The best order of 6 unequal screened charges in a linear harmonic trap

6 classical particles move on the x axis: 3 of kind A (charge q = 1, trap energy 0.5x² + 0.1x) and 3 of kind B (charge q = 1, trap energy 0.5x² − 0.1x). A pair at distance r adds qq′ exp(−r)/r. Find the order in the ground state, and enclose its energy E₀.

Bounds, including the cost of other orders, are rounded outwards (lower ones down, upper ones up), and the closest rival's energy down and its slack up. Percentages come from the printed bounds.

In a fixed order each pair energy is convex in x′ − x, so it lies above its tangent at trial positions, a constant force qq′ e⁻ʳ(1 + r)/r². The particles then decouple. With G the net force on one from the others and the linear term, minimizing kx²/2 − Gx, where k = q, gives E ≥ E_trial − Σ (kx − G)²/(2k) for that whole order. Take AAABBB at −1.81, −1.02, −0.34, 0.34, 1.02, 1.81. For each later particle, a row gives the distance, the pair energy and the force on that particle.
A₁ | 0.79, 0.5745, 1.302 | 1.47, 0.1564, 0.263 | 2.15, 0.0542, 0.079 | 2.83, 0.0209, 0.028 | 3.62, 0.0074, 0.009
A₂ | 0.68, 0.745, 1.841 | 1.36, 0.1887, 0.327 | 2.04, 0.0637, 0.095 | 2.83, 0.0209, 0.028
A₃ | 0.68, 0.745, 1.841 | 1.36, 0.1887, 0.327 | 2.15, 0.0542, 0.079
B₄ | 0.68, 0.745, 1.841 | 1.47, 0.1564, 0.263
B₅ | 0.79, 0.5745, 1.302
particle | G | kx | slack
A₁ | −1.781 | −1.81 | 0.00042
A₂ | −1.089 | −1.02 | 0.0024
A₃ | −0.243 | −0.34 | 0.0047
B₄ | 0.243 | 0.34 | 0.0047
B₅ | 1.089 | 1.02 | 0.0024
B₆ | 1.781 | 1.81 | 0.00042
The rows' pair energies sum to 0.8134 + 1.0183 + 0.9879 + 0.9014 + 0.5745, and the trap adds 3.7981. The minimum for AAABBB is therefore in [8.078, 8.094].

trial for AAABBB | lower | upper | gap/E₀
equal spacing 0.7 from −1.75, matched to the equilibrium | 7.57 | 8.14 | 7.0%
equilibrium rounded to 0.1 | 7.58 | 8.12 | 6.7%
equilibrium rounded to 0.01 | 8.078 | 8.094 | 0.20%
equilibrium rounded to 0.001 | 8.092932 | 8.092943 | 0.00014%

The closest rival, AABABB, taken at −1.8, −1.02, −0.33, 0.33, 1.02, 1.8, has the unbalanced forces −0.024, 0.023, 0.087, −0.087, −0.023, 0.024, so it can't go below its energy less its slack, 8.225 − 0.009 = 8.216. Certifying all 20 orders at their equilibria, in interval arithmetic, took 0.03 s. The table has the lowest 14 and the highest two.
rank | order | spacings | E, at least
1 | AAABBB | 0.78, 0.69, 0.67, 0.69, 0.78 | 8.092941
2 | AABABB | 0.79, 0.69, 0.65, 0.69, 0.79 | 8.225
3 | AABBAB | 0.79, 0.69, 0.65, 0.67, 0.79 | 8.361
4 | ABAABB | 0.79, 0.67, 0.65, 0.69, 0.79 | 8.361
5 | ABABAB | 0.79, 0.67, 0.66, 0.67, 0.79 | 8.497
6 | AABBBA | 0.79, 0.69, 0.66, 0.67, 0.75 | 8.515
7 | BAAABB | 0.75, 0.67, 0.66, 0.69, 0.79 | 8.515
8 | ABBAAB | 0.79, 0.67, 0.64, 0.67, 0.79 | 8.626
9 | ABABBA | 0.79, 0.67, 0.66, 0.67, 0.75 | 8.651
10 | BAABAB | 0.75, 0.67, 0.66, 0.67, 0.79 | 8.651
11 | ABBABA | 0.79, 0.67, 0.64, 0.68, 0.76 | 8.781
12 | BABAAB | 0.76, 0.68, 0.64, 0.67, 0.79 | 8.781
13 | BAABBA | 0.76, 0.67, 0.66, 0.67, 0.76 | 8.806
14 | ABBBAA | 0.79, 0.67, 0.64, 0.66, 0.76 | 8.914
19 | BBABAA | 0.76, 0.66, 0.65, 0.66, 0.76 | 9.20
20 | BBBAAA | 0.76, 0.66, 0.63, 0.66, 0.76 | 9.33
The first equilibrium's energy is at most 8.092942. So 8.092941 ≤ E₀ ≤ 8.092942, and the ground state is AAABBB. Any other order costs at least 0.13 more, about 1.6% of E₀.